The transverse-field Ising model on a 10-site fragment of the square lattice, at Γ = 1.5

With Pauli matrices on 10 sites, H = C − Γ Σ Xᵢ and C = Σ J ZᵢZⱼ over 12 bonds:
J = −1 on 1–2, 1–3, 2–4, 3–4, 4–5, 4–6, 5–7, 6–7, 7–8, 7–9, 8–10, 9–10
Bound the lowest energy E₀.

Bounds are rounded outwards (lower ones down, upper ones up), and the values g(b) are rounded down before they are summed. Errors come from the printed bounds.

C is least, −12, in 2 configurations, such as all up. So −12 − 10×1.5 = −27 ≤ E₀ ≤ −15, the energy with every X = 1. Give each site half of its bonds' energy, of size at most ½Σ|J|. Xᵢ anticommutes with that, so E₀ ≥ −8×√(1.5² + 1²) − 2×√(1.5² + 2²) ≥ −19.423.

No off-diagonal element is positive, so E₀ ≥ min Hψ/ψ over configurations, for any ψ > 0 (Barta). Take ψ = r^(C/2) with r = 0.744. If flipping site i raises C by 2bᵢ, then Hψ/ψ = Σ g(bᵢ) with g(b) = −b/2 − 1.5×0.744ᵇ, which is at least −2.46 at b = 4, −1.831 at 2, −1.5 at 0, −1.71 at −2, −2.896 at −4. The worst configuration at each value of C:
C | configurations | down spins of the worst | Hψ/ψ
−12 | 2 | {} | 2g(4) + 8g(2) ≥ −19.568
−8 | 36 | {1} | 2g(4) + 5g(2) + 2g(0) + g(−2) ≥ −18.785
−4 | 222 | {4} | g(4) + 4g(2) + 4g(0) + g(−4) ≥ −18.68
0 | 504 | {1,4} | g(4) + 3g(2) + 2g(0) + 3g(−2) + g(−4) ≥ −18.979
4 | 222 | {4,7} | 2g(2) + 4g(0) + 2g(−2) + 2g(−4) ≥ −18.874
8 | 36 | {1,4,7} | g(2) + 2g(0) + 5g(−2) + 2g(−4) ≥ −19.173
12 | 2 | {2,3,5,6,8,9} | 8g(−2) + 2g(−4) ≥ −19.472
So Barta's bound is E₀ ≥ −19.568.

The eigenvector certifies −17.46987 ≤ E₀ ≤ −17.46986. It has mean X ≈ 0.77, and weight ≈ 0.17 on the 2 minima of C. Optimized Barta and Rayleigh bounds, with sizes counted after symmetry, and errors from that upper end relative to the 2.46986 that it gains below −15:
  log ψ ∝ C (1 parameter): −19.547 (84%) and −17.276 (7.8%)
  a weight per bond (3 parameters): −19.424 (79%) and −17.280 (7.7%)
  + ZᵢZⱼ at distance 2 (8 parameters): −18.006 (22%) and −17.428 (1.7%)
  + all ZᵢZⱼ (14 parameters): −17.833 (15%) and −17.456 (0.56%)
  + any function of each bᵢ (16 parameters, 0.1 s): −17.678 (8.4%) and −17.4628 (0.29%)
Minimizing ⟨H⟩ subject only to ⟨O†O⟩ ≥ 0 needs no enumeration. It gives −17.784 (13%; 46 moments) with O spanned by 1 and single Paulis, −17.784 (13%; 72 moments) with bond ZZ too and −17.509 (1.6%; 291 moments, 0.4 s) with all bond strings.

The two simple lower bounds at other fields, each retuned:
Γ | anticommutation ≥ | r | Barta ≥ | E₀ ≤
0.25 | −12.28 | 0.445 | −12.42 | −12.14
1 | −15.79 | 0.668 | −15.98 | −14.31
3 | −32.51 | 0.8513 | −32.55 | −31.05
10 | −100.80 | 0.9514 | −100.80 | −100.30